Weighted clusters for the mixed-spin (1, 1/2) Heisenberg model on a modulated simple cubic lattice, J = (0.4, 0.8, 1, 1)

Spins 1 (A sites) and 1/2 (B sites) sit on an infinite simple cubic lattice with a periodic pattern of couplings. Its 3D cell has eight sites (A1 to A4, B1 to B4), and B3(0,0,1) is B3 shifted by (0,0,1) cells. Each cell's 24 bonds form four symmetry classes:
class 1, J₁ = 0.4: A1–A2, A1–A3, A2–A4, A3–A4 (making squares)
class 2, J₂ = 0.8: B1–B3, B1–B3(0,0,1), B1–B4, B1–B4(0,−1,0), B2–B3, B2–B3(0,1,0), B2–B4, B2–B4(0,0,−1) (making sheets)
class 3, J₃ = 1: A1–A2(0,1,0), A1–A3(0,0,1), A2–A4(0,0,1), A3–A4(0,1,0) (making squares)
class 4, J₄ = 1: A1–B3(−1,1,0), A1–B4, A2–B1, A2–B2(−1,0,0), A3–B1(−1,1,−1), A3–B2, A4–B3, A4–B4(−1,0,−1) (making chains)
H = Σ J Sᵢ·Sⱼ counts each bond once, with ħ = 1. Bound the ground-state energy per site, e.

Bounds are rounded outwards (lower ones down, upper ones up). Unless stated otherwise, gaps and percentages come from the printed numbers.

Let c₁, c₂, c₃, c₄ be the means of ⟨S·S⟩ over each class. Then e = 0.2 c₁ + 0.8 c₂ + 0.5 c₃ + c₄. Adding angular momenta shows 2c₃ + 2c₄ ≥ −4 on a four-arm star (A1, B4, B3(−1,1,0), A2(0,1,0), A3(0,0,1)), 2c₂ + 2c₄ ≥ −2 on a four-arm star (B1, B3, B4, A2, A3(1,−1,1)), 2c₁ + 2c₃ + 2c₄ ≥ −6 on a six-arm star (A1, B4, B3(−1,1,0), A2, A3, A2(0,1,0), A3(0,0,1)) and 4c₂ + 2c₄ ≥ −5/2 on a six-arm star (B1, B3, B4, B3(0,0,1), B4(0,−1,0), A2, A3(1,−1,1)). Multiplying by 0.15, 0.1, 0.1 and 0.15 and summing gives e ≥ −1.7750.

Any state bounds e from above. These repeat a unit along the given cell vectors, perhaps with commuting or disjoint gates on top, so that interval arithmetic can evaluate them on the infinite lattice.
optimized unit | repeated by | e ≤
eight unentangled spins | (1,0,0) (0,1,0) (0,0,1) | −1.4 + 10⁻⁶
eight spins with 24 commuting gates exp(−iθSᶻSᶻ), one a bond, in local axes | (1,0,0) (0,1,0) (0,0,1) | −1.5769
one 8-site cluster | (1,0,0) (0,1,0) (0,0,1) | −1.5336
two 8-site clusters joined by eight 2-site gates | (2,−1,1) (0,1,0) (0,0,1) | −1.5741

For Anderson's cluster bound, spread one cell's total couplings, 1.6 for c₁, 6.4 for c₂, 4 for c₃ and 8 for c₄, over the matching terms in a cluster, to make an operator W. Averaged over its symmetry copies, ⟨W⟩ = 8e in the ground state, so e ≥ λ/8 for its lowest eigenvalue λ. The weights can be tuned, and other terms added with weights that cancel over equivalent places, since neither changes that average. These are five of 38 clusters tried with tuned weights, each the best trade-off of bound and simplicity in its size range, except IV, picked as a weaker contrast:
I, a class-1 bond with six of its ten neighbours: A1, A2, A3(0,0,1), A4(0,0,1), B1, B4, B2(−1,0,0), B3(−1,1,0)
II, A1 with its six neighbours and two further sites: A1, A2, A2(0,1,0), B4, B3(−1,1,0), A3, A3(0,0,1), B1, B2(−1,0,0)
III, a class-4 bond with seven of its ten neighbours and one further site: A1, B3(−1,1,0), A4(−1,1,0), A2, A3, B2(−1,0,0), B1(−1,1,−1), B4(−1,0,−1), A2(0,1,0), A3(0,0,1)
IV, a class-1 bond with eight of its ten neighbours: A1, A2, A3, A4, A3(0,0,1), A4(0,0,1), B1, B4, B2(−1,0,0), B3(−1,1,0)
V, a class-4 bond with nine of its ten neighbours and one further site: A1, B3(−1,1,0), A4(−1,1,0), A2, A3, B2(−1,0,0), B1(−1,1,−1), B4(−1,0,−1), A2(0,1,0), A3(0,0,1), B1(−1,1,0), B2(−1,1,0)

The table has certified lower bounds on e, with the number of free weights in brackets. The gap is from a row's best bound to the best trial state's energy, relative to that energy's magnitude, 1.5769.
cluster | sites | bonds by class | equal weights | tuned weights | added pair terms | added four-site terms | gap | seconds
I | 8 | 2+2+2+4 | −2.0349 | −1.9971 (1) | −1.9970 (2) | none free | 27% | 0.3
II | 9 | 2+2+2+4 | −1.8681 | −1.8416 (3) | −1.8242 (13) | −1.8231 (49) | 16% | 1
III | 10 | 2+4+2+4 | −1.8657 | −1.7842 (3) | −1.7701 (10) | −1.7698 (31) | 12% | 2
IV | 10 | 5+2+2+4 | −2.0164 | −1.9515 (3) | −1.9334 (7) | −1.9328 (17) | 23% | 2
V | 12 | 2+6+2+6 | −1.8605 | −1.7581 (5) | −1.7345 (17) | not run | 10% | 21
On V, tuned weights close 36% of the gap from −1.8605 and added pair terms 8.3%. The 9 sites of II beat the 10 of IV by 0.1097.

Number the sites of V from 1 to 12. Each row's terms share its weight evenly.
for | terms | equal weight | mean in a ground state of that W | tuned weight
c₁ | 1–4, 1–5 | 1.6 | −0.944 | 1.6
c₂ | 2–6, 2–7 | 32/15 | −0.233 | 3.2
c₂ | 2–11, 2–12 | 32/15 | −0.266 | 3
c₂ | 6–8, 7–8 | 32/15 | −0.345 | 0.2
c₃ | 1–9, 1–10 | 4 | −1.337 | 4
c₄ | 1–2 | 4/3 | −0.505 | 4.6
c₄ | 2–3 | 4/3 | −0.774 | 2.7
c₄ | 4–6, 5–7 | 8/3 | −0.838 | 0.2
c₄ | 9–12, 10–11 | 8/3 | −0.857 | 0.5
Equal weights let c₄ be −0.857 on 9–12 but −0.505 on the equivalent 1–2. Tuning gives these two terms the weights 0.25 and 4.6, and both means become −0.677 in a mixture of the tuned W's lowest states. For total Sᶻ = 0, 1, 2, 3, 4, W's lowest levels are −14.0648, −14.0648, −13.8678, −13.5502, −13.0858, and no other sector goes below the least of them. With these rounded weights, interval Cholesky factorization proves W ≥ −14.0648, so e ≥ −1.7581.

That optimum still tells apart operators that the lattice makes equivalent. Added terms equalize the sets (a), (b) and (c) in turn, each the best of up to four tried, using six of the twelve further free weights.
set | added terms | mean just before its turn | weight
(a) | S·S on 1–8 | −0.339 | 0.56
(a) | S·S on 4–7, 5–6 | −0.586 | −0.56
(b) | S·S on 1–6, 1–7 | 0.476 | 0.17
(b) | S·S on 2–4, 2–5 | 0.451 | −2.01
(b) | S·S on 3–11, 3–12 | 0.492 | 1.32
(b) | S·S on 4–8, 5–8 | 0.491 | 0.52
(c) | S·S on 2–8 | 0.204 | −0.72
(c) | S·S on 6–7 | 0.229 | 0.18
(c) | S·S on 11–12 | 0.244 | 0.54
The nine earlier weights are now 1.6, 3.14, 3.51, −0.25, 4, 4.88, 2.83, −0.21, 0.5. With this rounding, W ≥ −13.9267, so e ≥ −1.7409, a gain of 0.0172. With unrounded weights, the three steps bring 51%, 33% and 16% of the gain. The table's −1.7345 comes from a separate certificate, with all 17 free weights tuned to seven decimals.

The best lower bound is the table's entry for V with added pair terms, whose certificate isn't printed. So −1.7345 ≤ e ≤ −1.5769, which is 0.1769 to 0.3345 below the unentangled state's −1.4. Quantum Monte Carlo on 1152 sites at temperature 1/20 gives an uncertified −1.6056 ± 0.0003, 82% of the way from the lower bound to the upper.
uncertified mean | optimum of cluster V | best trial state | difference × coefficient in e
c₁ | −1.0531 | −0.9755 | 0.0155
c₂ | −0.2722 | −0.2748 | −0.0021
c₃ | −1.2841 | −1.1591 | 0.0625
c₄ | −0.6640 | −0.5824 | 0.0816
The last column adds up to 0.1575, which differs from cluster V's gap of 0.1576 owing to rounding.

Retuning cluster III, without added terms, at other values of J₂ gives these bounds, beside its uncertified means:
J₂ | e ≥ | c₁ | c₂ | c₃ | c₄
0.2 | −1.6157 | −0.96 | −0.23 | −1.30 | −0.73
0.4 | −1.6655 | −0.98 | −0.27 | −1.31 | −0.71
0.6 | −1.7220 | −0.99 | −0.30 | −1.32 | −0.69
1 | −1.8511 | −1.01 | −0.34 | −1.33 | −0.64
1.2 | −1.9219 | −1.01 | −0.36 | −1.34 | −0.62
1.6 | −2.0725 | −1.02 | −0.39 | −1.35 | −0.57
Used as a trial state at another J₂, the original ground state has energy e + (c₂)(J₂ − 0.8), which can't be below that row's bound. Since e ≤ −1.5769, J₂ = 1.6 gives c₂ ≥ (−2.0725 + 1.5769)/0.8 ≥ −0.620 and J₂ = 0.2 gives c₂ ≤ (−1.6157 + 1.5769)/(−0.6) ≤ 0.065.